Casimir inequalities for a spin-(2, 1, 1) Heisenberg strip with three sites, two triangles and one pendant spin per cell

Each cell n ∈ ℤ has spins aₙ, bₙ and cₙ of lengths 2, 1 and 1 (ħ = 1), and

H = Σₙ [2 (aₙ·bₙ + cₙ·cₙ₊₁) + aₙ·cₙ + cₙ·aₙ₊₁ + aₙ·aₙ₊₁].

Bound the ground-state energy per cell, e, in exact rationals by adding angular momenta.

Bounds and percentage ranges are rounded outwards (lower ends down, upper ends up), but a fraction's decimal after ≈ is rounded to the nearest. The gap and percentages come from the printed bounds.

Averaged over n, let x = ⟨aₙ·bₙ⟩, y = ⟨aₙ·cₙ + cₙ·aₙ₊₁⟩/2, z = ⟨aₙ·aₙ₊₁⟩ and u = ⟨cₙ·cₙ₊₁⟩, so that e = 2x + 2y + z + 2u. A block here is two groups of spins, with one coupling inside each and one between them. The pairs in a group of total length A add up to [A(A + 1) − Σs(s + 1)]/2, and groups of lengths A ≥ B have a scalar product in [−B(A + 1), AB]. A block's lowest level, averaged over its images under the lattice's symmetries, is a linear inequality on the means, and a linear program combines these.

Single bonds give x ≥ −3, y ≥ −3, z ≥ −6 and u ≥ −2, so e ≥ −6 − 6 − 6 − 4 = −22.

Blocks of three spins:
- (a₁ + c₁ + a₂)² ≥ 0 puts its three pairs' sum at or above (0 − 2×6 − 2)/2, so 2y + z ≥ −7 (the last optimum had −12).
- With c₁ + c₂ of length 0, 1 or 2, a₂·(c₁ + c₂) + 3 c₁·c₂ is at least 0 − 6 = −6, −3 − 3 = −6 or −6 + 3 = −3, so 2y + 3u ≥ −6 (was −12).
- a₂·(a₁ + a₃) ≥ −2×(4 + 1), so z ≥ −5 (was −6).
Then e = 2x + (1/3)(2y + z) + (2/3)(2y + 3u) + (2/3)z ≥ −6 − 7/3 − 4 − 10/3 = −47/3 ≈ −15.6667. An optimal point is x = −3, y = −1, z = −5, u = −4/3.

Blocks of four spins:
- a₂·(a₁ + b₂ + a₃) ≥ −2×(5 + 1), so x + 2z ≥ −12 (was −13).
- With a₂ + c₂ of length 1, 2 or 3, (c₁ + a₃)·(a₂ + c₂) + 2 a₂·c₂ is at least −4 − 6 = −10, −8 − 2 = −10 or −12 + 4 = −8, so 4y + z + u ≥ −10 (was −31/3).
Then e = (8/5)x + (2/5)(x + 2z) + (1/5)(4y + z + u) + (3/5)(2y + 3u) ≥ −24/5 − 24/5 − 2 − 18/5 = −76/5 = −15.2. An optimal point is x = −3, y = −21/20, z = −9/2, u = −13/10. Such blocks of five or six gain nothing in x, y, z and u alone.

Bring in the uncoupled p = ⟨aₙ·cₙ₊₁ + cₙ·aₙ₊₂⟩/2 and q = ⟨cₙ·cₙ₊₂⟩, which must cancel in the end:
- With c₁ + a₂ + a₃ + c₃ of length 0, 1, 2, 3, 4, 5 or 6, 4 c₂·(c₁ + a₂ + a₃ + c₃) + c₁·a₂ + c₁·a₃ + c₁·c₃ + a₂·a₃ + a₂·c₃ + a₃·c₃ is at least −8, −15, −17, −18, −18, −17 or −15, so 10y + z + 8u + 2p + q ≥ −18.
- Of the 15 choices of length for c₁ + c₃ and a₂ + a₃, −3 (c₁ + c₃)·(a₂ + a₃) + c₁·c₃ + 3 a₂·a₃ is least at (0, 0), (2, 1) and (2, 2), the first giving 0 − 2 − 18 = −20, so −6y + 3z − 6p + q ≥ −20.
- With c₁ + a₂ of length 1, 2 or 3, −3 c₃·(c₁ + a₂) + c₁·a₂ is at least −3 − 3 = −6, −6 − 1 = −7 or −9 + 2 = −7, so y − 3p − 3q ≥ −7.
- With c₁ + c₃ of length 0, 1 or 2, 2 c₂·(c₁ + c₃) + c₁·c₃ is at least 0 − 2 = −2, −4 − 1 = −5 or −6 + 1 = −5, so 4u + q ≥ −5.
Then e = (123/76)x + (29/76)(x + 2z) + (15/76)(10y + z + 8u + 2p + q) + (1/76)(−6y + 3z − 6p + q) + (2/19)(y − 3p − 3q) + (2/19)(4u + q) ≥ −369/76 − 87/19 − 135/38 − 5/19 − 14/19 − 10/19 = −1103/76 ≈ −14.5132. An optimal point is x = −3, y = −13/19, z = −9/2, u = −201/152, p = 69/38, q = 11/38.

All two-group blocks of up to six among seven consecutive spins (ordered a₁, b₁, c₁, a₂, …), with 13 unknowns, give e ≥ −14.1150 from 13 inequalities, a separate certificate that is not printed. The uncoupled p and q were picked with hindsight, by trying subsets of the means in this program's certificate.

From above, take products of blocks in which two groups at full length are coupled to their least total spin. The projection theorem gives the moments, and a bond between blocks has their product. Periods of 1, 2 and 3 cells were searched.
- Single spins, repeated every two cells: point a₁, b₂, c₂ up and b₁, c₁, a₂ down. Then x = −2, y = (2×2 − 2×2)/4 = 0, z = −4 and u = −1, so e ≤ −10.
- Pairs, repeated every two cells: couple a₁ with b₁ to total spin 1, pointing up, so that ⟨a₁·b₁⟩ = −3, ⟨aᶻ₁⟩ = 3/2 and ⟨bᶻ₁⟩ = −1/2; likewise a₂ with b₂, pointing down; point c₂ up and c₁ down. Then x = −3, y = (2×3/2 − 2×3/2)/4 = 0, z = −9/4 and u = −1, so e ≤ −41/4 = −10.25.
- Up to five spins, repeated every two cells: couple a₁ + b₂ + c₂ (spin 4) with b₁ + a₂ (spin 3) to total spin 1, pointing up, so that, for example, ⟨a₁·a₂⟩ = −5, ⟨b₁·b₂⟩ = −5/4, ⟨a₁·b₁⟩ = −5/2, ⟨aᶻ₁⟩ = 5/4, ⟨bᶻ₂⟩ = 5/8, ⟨bᶻ₁⟩ = −1/2 and ⟨aᶻ₂⟩ = −1; point c₁ down. Then x = −5/2, y = (1 + 25/32 − 5/4 − 5/2)/4 = −63/128, z = (−5 − 5/4)/2 = −25/8 and u = −5/8, so e ≤ −663/64 ≈ −10.3594.

Numerically, locally translation-invariant density matrices on 7 spins certify e ≥ −13.857 (2 s for the best cluster tried), and a matrix-product state of bond dimension 32 certifies e ≤ −12.714 (2 s). The gap between the rational bounds −14.1150 (from all two-group blocks) and −663/64 is 3.76, about 30% of |e| ≈ 12.714. By the numerical bounds, the rational lower bound's own error is 6 to 38% of that gap.

The matrix-product state has x = −2.816, y = −0.278, z = −3.905, u = −1.311, p = 0.528 and q = 0.577 (uncertified). Its excess over −1103/76, which includes its own error, is the sum of each inequality's slack times its multiplier:

inequality | slack | multiplier | product
x ≥ −3 | 0.184 | 123/76 | 0.298
x + 2z ≥ −12 | 1.374 | 29/76 | 0.524
10y + z + 8u + 2p + q ≥ −18 | 2.460 | 15/76 | 0.486
−6y + 3z − 6p + q ≥ −20 | 7.362 | 1/76 | 0.097
y − 3p − 3q ≥ −7 | 3.407 | 2/19 | 0.359
4u + q ≥ −5 | 0.333 | 2/19 | 0.035

These products, from the rounded means, add up to 1.799.

With coupling J on the x and u bonds, e = Jx + 2y + z + Ju. Keep to coupled pairs. Other blocks then matter too:
- With a₁ + a₂ of length 0, 1, 2, 3 or 4, 2 c₁·(a₁ + a₂) + a₁·a₂ is at least −6, −9, −9, −8 or −6, so 4y + z ≥ −9.
- c₂·(c₁ + c₃) ≥ −1×(2 + 1), so u ≥ −3/2.

J | optimal x, y, z, u | e ≥
0 to 1/4 | −2, −1, −5, −1 | −7 − 3J
1/4 to 1/2 | −3, −9/8, −9/2, −1 | −27/4 − 4J
1/2 to 3 | −3, −21/20, −9/2, −13/10 | −33/5 − (43/10)J
3 to 4 | −3, −3/4, −9/2, −3/2 | −6 − (9/2)J